Seven quantum particles joined as a network of 11 bonds: bounds from springs

Seven distinguishable particles of mass 1, except that number 3 has mass 10, move in the two-dimensional continuum at zero total momentum. They are bonded along 12, 13, 15, 16, 17, 23, 34, 36, 45, 57, 67, and H = Σpᵢ²/2mᵢ + Σ_bonds v(r), with ħ = 1. Bound the ground-state energy E for v = −1/√r and v = r⁶.

Bounds are rounded outwards (lower ones down, upper ones up), and the constants in their formulas in the safe direction. Percentages come from the printed numbers.

If the kinetic energy is at least Σap², with each p conjugate to its bond, then E is at least the sum of the lowest levels e(a) of ap² + v. The naive split divides each particle's 1/2m equally among its bonds. Any springs kr²/2 on the bonds give a split that wastes nothing: if their ground state has ⟨r²⟩ = D on a bond, then a = kD²/2 and p = Σₗ⟨rₗ·r⟩pₗ/⟨r²⟩ (optimized Hall–Post). In the tables D, a and e are rounded down in turn, and sums count each bond of a row. For k = 1 the normal modes' z = ω² solve 10z⁶ − 184z⁵ + 1318z⁴ − 4676z³ + 8614z² − 7771z + 2656 = 0, and are 0.879, 1.64, 2.04, 3.38, 4.47, 5.99, so Σω = ΣD ≈ 10.05.
bonds | naive a | D | a
12 | 1/10 + 1/4 = 7/20 | 1.0495 | 0.5507
13 | 1/10 + 1/80 = 9/80 | 0.6077 | 0.1846
15 | 1/10 + 1/6 = 4/15 | 0.9645 | 0.4651
16 | 1/10 + 1/6 = 4/15 | 0.9333 | 0.4355
17 | 1/10 + 1/6 = 4/15 | 0.9360 | 0.4380
23 | 1/4 + 1/80 = 21/80 | 0.8043 | 0.3234
34 | 1/80 + 1/4 = 21/80 | 0.8358 | 0.3492
36 | 1/80 + 1/6 = 43/240 | 0.7219 | 0.2605
45 | 1/4 + 1/6 = 5/12 | 1.1284 | 0.6366
57 | 1/6 + 1/6 = 1/3 | 1.0392 | 0.5399
67 | 1/6 + 1/6 = 1/3 | 1.0248 | 0.5251

For v = −1/√r, scaling gives e(a) ≥ −0.645655/a^(1/3). The best springs obey k ∝ 1/D^(5/4), solved by iteration (0.06 s) and rounded.
bond | naive e | e at k = 1 | tuned k | D | a | e
12 | −0.9162 | −0.7878 | 0.43 | 1.4479 | 0.4507 | −0.8422
13 | −1.3375 | −1.1340 | 1 | 0.7366 | 0.2712 | −0.9975
15 | −1.0032 | −0.8334 | 0.42 | 1.4657 | 0.4511 | −0.8419
16 | −1.0032 | −0.8519 | 0.52 | 1.2412 | 0.4005 | −0.8760
17 | −1.0032 | −0.8502 | 0.45 | 1.3885 | 0.4337 | −0.8530
23 | −1.0084 | −0.9407 | 0.63 | 1.0637 | 0.3564 | −0.9107
34 | −1.0084 | −0.9169 | 0.54 | 1.2072 | 0.3934 | −0.8812
36 | −1.1453 | −1.0110 | 0.79 | 0.8925 | 0.3146 | −0.9494
45 | −0.8645 | −0.7506 | 0.32 | 1.8296 | 0.5355 | −0.7951
57 | −0.9312 | −0.7930 | 0.36 | 1.6705 | 0.5023 | −0.8123
67 | −0.9312 | −0.8004 | 0.4 | 1.5243 | 0.4646 | −0.8337
Summing over bonds gives E ≥ −11.1523 (naive), −9.6699 (k = 1) and −9.5930 (tuned k). Parabolas α + 0.438 kr²/2 that touch v lie above it, so envelope theory gives Σα + Σω ≤ −11.6972 + 7.0690 × √0.438, and E ≤ −7.0188. A Gaussian with variances sD has ⟨H⟩ ≤ 1.7673/s − 10.691/s^(1/4), so E ≤ −9.2036 at s = 0.576. Write it as exp(−ρ²/4s). Any function of this hyperradius ρ sees at most −0.58910∇² − 19.364/√ρ in 12 dimensions, the operator that reproduces those terms, so E ≤ −9.2781.
Thus −9.5930 ≤ E ≤ −9.2781. Relative to the best upper bound, the three splits fall short by 20%, 4.2% and 3.4%, and the envelope misses by 24%. Tuning the springs closes 20% of the gap left at k = 1.

For v = r⁶, scaling gives e(a) ≥ 2.60938 a^(3/4). The best springs obey k ∝ D², solved by iteration (0.05 s) and rounded.
bond | naive e | e at k = 1 | tuned k | D | a | e
12 | 1.187 | 1.6681 | 0.95 | 1.1617 | 0.6410 | 1.8693
13 | 0.506 | 0.7348 | 0.41 | 0.7620 | 0.1190 | 0.5286
15 | 0.968 | 1.4695 | 0.82 | 1.0701 | 0.4694 | 1.4797
16 | 0.968 | 1.3988 | 0.82 | 1.0705 | 0.4698 | 1.4807
17 | 0.968 | 1.4048 | 0.78 | 1.0458 | 0.4265 | 1.3771
23 | 0.956 | 1.1190 | 0.64 | 0.9530 | 0.2906 | 1.0327
34 | 0.956 | 1.1853 | 0.67 | 0.9699 | 0.3151 | 1.0974
36 | 0.718 | 0.9514 | 0.56 | 0.8880 | 0.2207 | 0.8402
45 | 1.353 | 1.8596 | 1 | 1.1869 | 0.7043 | 2.0061
57 | 1.144 | 1.6435 | 0.89 | 1.1189 | 0.5571 | 1.6826
67 | 1.144 | 1.6096 | 0.9 | 1.1221 | 0.5665 | 1.7038
Summing over bonds gives E ≥ 10.868 (naive), 15.0444 (k = 1) and 15.0982 (tuned k). Parabolas α + 2.91 kr²/2 that touch v lie below it, so envelope theory gives Σα + Σω ≥ −5.091 + 8.937 × √2.91, and E ≥ 10.154. A Gaussian with variances sD has ⟨H⟩ ≤ 2.2343/s + 603.45 s³, so E ≤ 15.895 at s = 0.187. Functions of its hyperradius see at most −0.74477∇² + 0.22450 ρ⁶ in 12 dimensions, so E ≤ 15.627.
Thus 15.0982 ≤ E ≤ 15.627. Relative to the best upper bound, the three splits fall short by 30%, 3.7% and 3.4%, and the envelope misses by 35%. Tuning the springs closes 9% of the gap left at k = 1.